Casimir inequalities for the spin-(½, ½, ½, 3/2) Heisenberg chain with bond pattern J, J, J′, J′

Each cell n ∈ ℤ has spins aₙ, bₙ, cₙ and dₙ of lengths ½, ½, ½ and 3/2 (ħ = 1), and

H = Σₙ [aₙ·bₙ + bₙ·cₙ + 2 (cₙ·dₙ + dₙ·aₙ₊₁)].

Bound the ground-state energy per cell, e, in exact rationals by adding angular momenta.

Bounds and percentage ranges are rounded outwards (lower ends down, upper ends up), but a fraction's decimal after ≈ is rounded to the nearest. The gap and percentages come from the printed bounds.

Averaged over n, let x = ⟨aₙ·bₙ + bₙ·cₙ⟩/2 and y = ⟨cₙ·dₙ + dₙ·aₙ₊₁⟩/2, so that e = 2x + 4y. A block here is two groups of spins, with one coupling inside each and one between them. The pairs in a group of total length A add up to [A(A + 1) − Σs(s + 1)]/2, and groups of lengths A ≥ B have a scalar product in [−B(A + 1), AB]. A block's lowest level, averaged over its images under the lattice's symmetries, is a linear inequality on the means, and a linear program combines these.

Single bonds give x ≥ −3/4 and y ≥ −5/4, so e ≥ −3/2 − 5 = −13/2 = −6.5.

Blocks of three spins:
- c₁·(b₁ + d₁) ≥ −½×(2 + 1), so x + y ≥ −3/2 (the last optimum had −2).
Then e = 2(x + y) + 2y ≥ −3 − 5/2 = −11/2 = −5.5. An optimal point is x = −1/4, y = −5/4. Such blocks of four, five or six gain nothing in x and y alone.

All two-group blocks of up to six among seven consecutive spins (ordered a₁, b₁, c₁, d₁, a₂, …), with 15 unknowns, stay at −11/2.

From above, take products of blocks in which two groups at full length are coupled to their least total spin. The projection theorem gives the moments, and a bond between blocks has their product. Periods of 1 and 2 cells were searched.
- Single spins, repeated every cell: point a₁, c₁ up and b₁, d₁ down. Then x = −1/4 and y = −3/4, so e ≤ −7/2 = −3.5.
- Pairs, repeated every cell: couple d₁ with c₁ to total spin 1, pointing down, so that ⟨c₁·d₁⟩ = −5/4, ⟨dᶻ₁⟩ = −5/4 and ⟨cᶻ₁⟩ = 1/4; point a₁ up and b₁ down. Then x = (−1/4 − 1/8)/2 = −3/16 and y = (−5/4 − 5/8)/2 = −15/16, so e ≤ −33/8 = −4.125.
- Up to five spins, repeated every cell: couple d₁ with c₁ + a₂ (spin 1) to total spin ½, pointing up, so that, for example, ⟨c₁·d₁⟩ = −5/4, ⟨dᶻ₁⟩ = 5/6 and ⟨cᶻ₁⟩ = −1/6; point b₁ up. Then x = −1/12 and y = −5/4, so e ≤ −31/6 ≈ −5.1667.

Numerically, locally translation-invariant density matrices on 9 spins certify e ≥ −5.30861 (0.7 s for the best cluster tried), and a matrix-product state of bond dimension 16 certifies e ≤ −5.30838 (0.5 s). The gap between the rational bounds −11/2 and −31/6 is 0.333, about 6.3% of |e| ≈ 5.30838. By the numerical bounds, the rational lower bound's own error is 57 to 58% of that gap.

The matrix-product state has x = −0.2226 and y = −1.2158 (uncertified). Its excess over −11/2 is the sum of each inequality's slack times its multiplier:

inequality | slack | multiplier | product
x + y ≥ −3/2 | 0.0616 | 2 | 0.1232
y ≥ −5/4 | 0.0342 | 2 | 0.0684

These products, from the rounded means, add up to 0.1916.

With coupling J on the y bonds, e = 2x + 2Jy. Other blocks then matter too:
- b₁·(a₁ + c₁) ≥ −½×(1 + 1), so x ≥ −1/2.

J | optimal x, y | e ≥
0 to 1 | −1/2, −1 | −1 − 2J
1 to 4 | −1/4, −5/4 | −1/2 − (5/2)J